Weighted cluster bounds for the Hubbard model on the chain of face-sharing octahedra at n = 1

Spin-½ electrons move on an infinite one-dimensional lattice with sites A, B and C in each cell. Each cell's bonds, with the far end's cell offset in brackets, are of two types:
  α (in triangles): A–B, A–C, B–C, with t = 1
  β (between triangles): A–B(1), A–C(1), B–A(1), B–C(1), C–A(1), C–B(1), with t = 0.5
Each site has six bonds.

  H = −Σ_bonds t T_ij + Σ_sites U d_i,

with T_ij = Σ_σ (c†_iσ c_jσ + h.c.), n_i = n_i↑ + n_i↓ and d_i = n_i↑ n_i↓. Here U = 6. There is n = 1 electron per site, and e is the ground-state energy per site. How well do clusters of 2 to 8 sites, and stars, bound e from below?

Bounds are rounded outwards (lower ones down, upper ones up), and levels are rounded down unless marked “about”. Unless stated otherwise, gaps and percentages come from the printed numbers.

Single bonds. Sharing each site's terms equally among its bonds writes H as a sum of two-site operators h.
  α, 3 per cell: h = −T_12 + (d_1 + d_2). Its covalent and even ionic singlets form [[0, −2], [−2, 1]]. With N = 0 to 4 electrons the lowest levels are 0, −1, 0.5 − 0.5√17 ≥ −1.5616, 0 and 2.
  β, 6 per cell: h = −0.5 T_12 + (d_1 + d_2). Its covalent and even ionic singlets form [[0, −1], [−1, 1]]. The levels are 0, −0.5, 0.5 − 0.5√5 ≥ −0.6181, 0.5 and 2.
The minima add, so e ≥ [3 × (−1.5616) + 6 × (−0.6181)]/3 = −2.7978.

Stars. Give each site its own terms, with μ = 3, and half of each of its bonds. Its neighbours then enter through a single orbital 2, with hopping ½√(Σt²).
  Σt² = 2 × 1² + 4 × 0.5², so h = −√0.75 T_12 + 6 d_1 − 3 n_1, with lowest levels 0, −1.5 − √3 ≥ −3.2321, −1.5 − 0.5√21 ≥ −3.7913, −1.5 − √3 ≥ −3.2321 and 0 for N = 0 to 4.
So e ≥ [3 × (−3.7913) + 3 × 3]/3 = −0.7913.

Upper bounds come from trial states. Uncorrelated sites, filled at random so as to minimize just the on-site terms, have energy 0. A Hartree–Fock state (local spins up to 0.45, hardly any net spin) gives e ≤ −0.3372. Matrix-product states of bond dimension 16, 40 and 100 give e ≤ −0.3830, −0.3907 and −0.3928. A gap is the distance from a lower bound to −0.3928, relative to the energy 0.3928 gained over the uncorrelated sites.

Anderson's clusters. Averaging a ground state over the lattice's symmetries keeps its energy and gives equivalent terms equal means. All sites are equivalent. So if a cluster operator h has the same total coefficient, for each type of term, as one cell of H − μ Σ n_i, then 3e − 3μ = ⟨h⟩, which is at least the lowest level λ of h over all sectors of particle number and Sᶻ. Each bound has its own best μ, and a cluster's means refer to a mixture of the lowest states of h with the right density. The table gives the lower bound on e when each total is shared equally, and when the shares are optimized. Sites are named by position, so B1 is site B of cell 1.
row | sites | shape | bonds | largest sector | equal weights | optimized | gap | seconds
(a) | A0 B0 C1 | triangle | 1α 2β | 9 | −1.4365 | −1.1937 | 204% | <0.1
(b) | A0 B0 C0 A1 | two triangles | 3α 2β | 36 | −0.9723 | −0.8309 | 112% | <0.1
(c) | A0 B0 C0 A1 B1 | four triangles | 4α 4β | 100 | −0.6428 | −0.6022 | 53% | 0.2
(d) | A0 A1 B1 C1 A2 | three triangles | 3α 4β | 100 | −0.7587 | −0.6254 | 59% | 0.1
(e) | A0 B0 C0 A1 B1 C1 | eight triangles | 6α 6β | 400 | −0.4925 | −0.4925 | 25% | 0.1
(f) | A0 B0 C0 A1 B1 C1 A2 | nine triangles | 6α 8β | 1225 | −0.5254 | −0.4718 | 20% | 2
(g) | A0 B0 A1 B1 C1 A2 B2 | seven triangles | 5α 8β | 1225 | −0.6589 | −0.5108 | 30% | 1
(h) | A0 B0 C0 A1 B1 C1 A2 B2 | eleven triangles | 7α 10β | 4900 | −0.5244 | −0.4511 | 15% | 13
With equal weights (f), (g) and (h) each lose to some smaller cluster. Optimized, (f) with 7 sites beats every equal-weight row.

Number the sites as listed, from 1. Row (a) has bonds α 12, β 13 23. Its optimized weights, at μ = 5.23, round to
  h = −3 T_12 − 3(T_13 + T_23)/2 + 17.94(d_1 + d_2)/2 + 0.06 d_3 − 15.21(n_1 + n_2)/2 − 0.48 n_3.
With 0, 1, 2, … electrons the lowest levels are about 0.00, −11.03, −19.276, −19.272, −19.263, −17.75, −13.38. The proved minimum gives e ≥ [−19.2761 + 5.23 × 3]/3 ≥ −1.1954. A separate certificate, not shown, has less rounded coefficients, and its own minimum over all particle numbers gives −1.1937.

Row (b) has bonds α 12 13 23, β 24 34. Its optimized weights, at μ = 3.84, round to
  h = −1.35(T_12 + T_13)/2 − 1.65 T_23 − 3(T_24 + T_34)/2 − 0.1 d_1 + 14.14(d_2 + d_3)/2 + 3.96 d_4 + 0.05 n_1 − 8.67(n_2 + n_3)/2 − 2.9 n_4.
The levels are about 0.00, −7.17, −12.87, −14.009, −14.015, −14.020, −12.76, −9.43, −5.04. The proved minimum gives e ≥ [−14.0197 + 3.84 × 3]/3 ≥ −0.8333. A separate certificate with less rounded coefficients gives −0.8309.

Row (c) has bonds α 12 13 23 45, β 15 24 34 35. Its optimized weights, at μ = 2.96, round to
  h = −0.6 T_12 − 1.8(T_13 + T_23)/2 − 0.6 T_45 − 1.2(T_15 + T_24)/2 − 1.8(T_34 + T_35)/2 + 4.93(d_1 + d_2)/2 + 8.14 d_3 + 4.93(d_4 + d_5)/2 − 2.42(n_1 + n_2)/2 − 4.04 n_3 − 2.42(n_4 + n_5)/2.
The levels are about 0.00, −5.20, −8.68, −9.66, −10.63, −10.687, −10.25, −9.04, −7.00, −4.54, 0.24. The proved minimum gives e ≥ [−10.6868 + 2.96 × 3]/3 ≥ −0.6023. A separate certificate with less rounded coefficients gives −0.6022.

Row (f) has bonds α 12 13 23 45 46 56, β 15 16 24 26 34 35 57 67. In its certificate, at μ = 3.47, h is the sum over rows of the coefficient times the average of the operators.
operators | equal share | mean at equal shares (uncertified) | optimized coefficient, rounded
T_ij on α bonds, total −3:
  T_12, T_13 | 1/3 | 0.38 | −0.76
  T_23 | 1/6 | 1.07 | −0.39
  T_45, T_46 | 1/3 | 0.70 | −1.18
  T_56 | 1/6 | 0.25 | −0.67
T_ij on β bonds, total −3:
  T_15, T_16 | 1/4 | 0.42 | −0.92
  T_24, T_34 | 1/4 | 0.24 | −0.81
  T_26, T_35 | 1/4 | 0.17 | −0.89
  T_57, T_67 | 1/4 | 0.54 | −0.38
d_i, total 18:
  d_1 | 1/7 | 0.06 | 2.17
  d_2, d_3 | 2/7 | 0.08 | 4.57
  d_4 | 1/7 | 0.05 | 2.89
  d_5, d_6 | 2/7 | 0.08 | 8.34
  d_7 | 1/7 | 0.03 | 0.03
n_i, total −10.41:
  n_1 | 1/7 | 1.00 | −1.3
  n_2, n_3 | 2/7 | 1.00 | −2.66
  n_4 | 1/7 | 0.97 | −1.72
  n_5, n_6 | 2/7 | 1.02 | −4.71
  n_7 | 1/7 | 0.99 | −0.02
The levels are about 0.00, −3.87, −7.24, −8.73, −10.13, −11.34, −11.832, −11.827, −11.817, −11.41, −10.86, −9.34, −7.68, −5.46, −2.82. The proved minimum gives e ≥ [−11.8317 + 3.47 × 3]/3 = −0.4739. A separate certificate with less rounded coefficients gives −0.4718. Equal weights let ⟨T_23⟩ exceed ⟨T_56⟩ by 0.82, and the optimum brings both to about 0.55.

Reweighting (f) gains 0.0536, or 40% of its gap at equal weights. By the unrounded bounds of separate runs, reweighting only T_ij gives 18% of that gain, only d_i gives 14% and only n_i gives 4%. Reweighting all but T_ij gives 28%, all but d_i gives 19% and all but n_i gives 39%.

The gap 0.0790 of (f) splits among the terms of H by the difference of their uncertified means:
term | coefficient per site | mean in the bound | in the best trial state | part of the gap
T_ij on α bonds | −1 | 0.5484 | 0.5497 | −0.0013
T_ij on β bonds | −1 | 0.3291 | 0.1714 | 0.1577
d_i | 6 | 0.0676 | 0.0547 | −0.0774

Result: −0.4511 ≤ e ≤ −0.3928, a gap of 15%. The lower bound comes from row (h), by a separate certificate that is not shown. The best mean-field energy found, −0.3372, is too high by 0.0556 to 0.1139.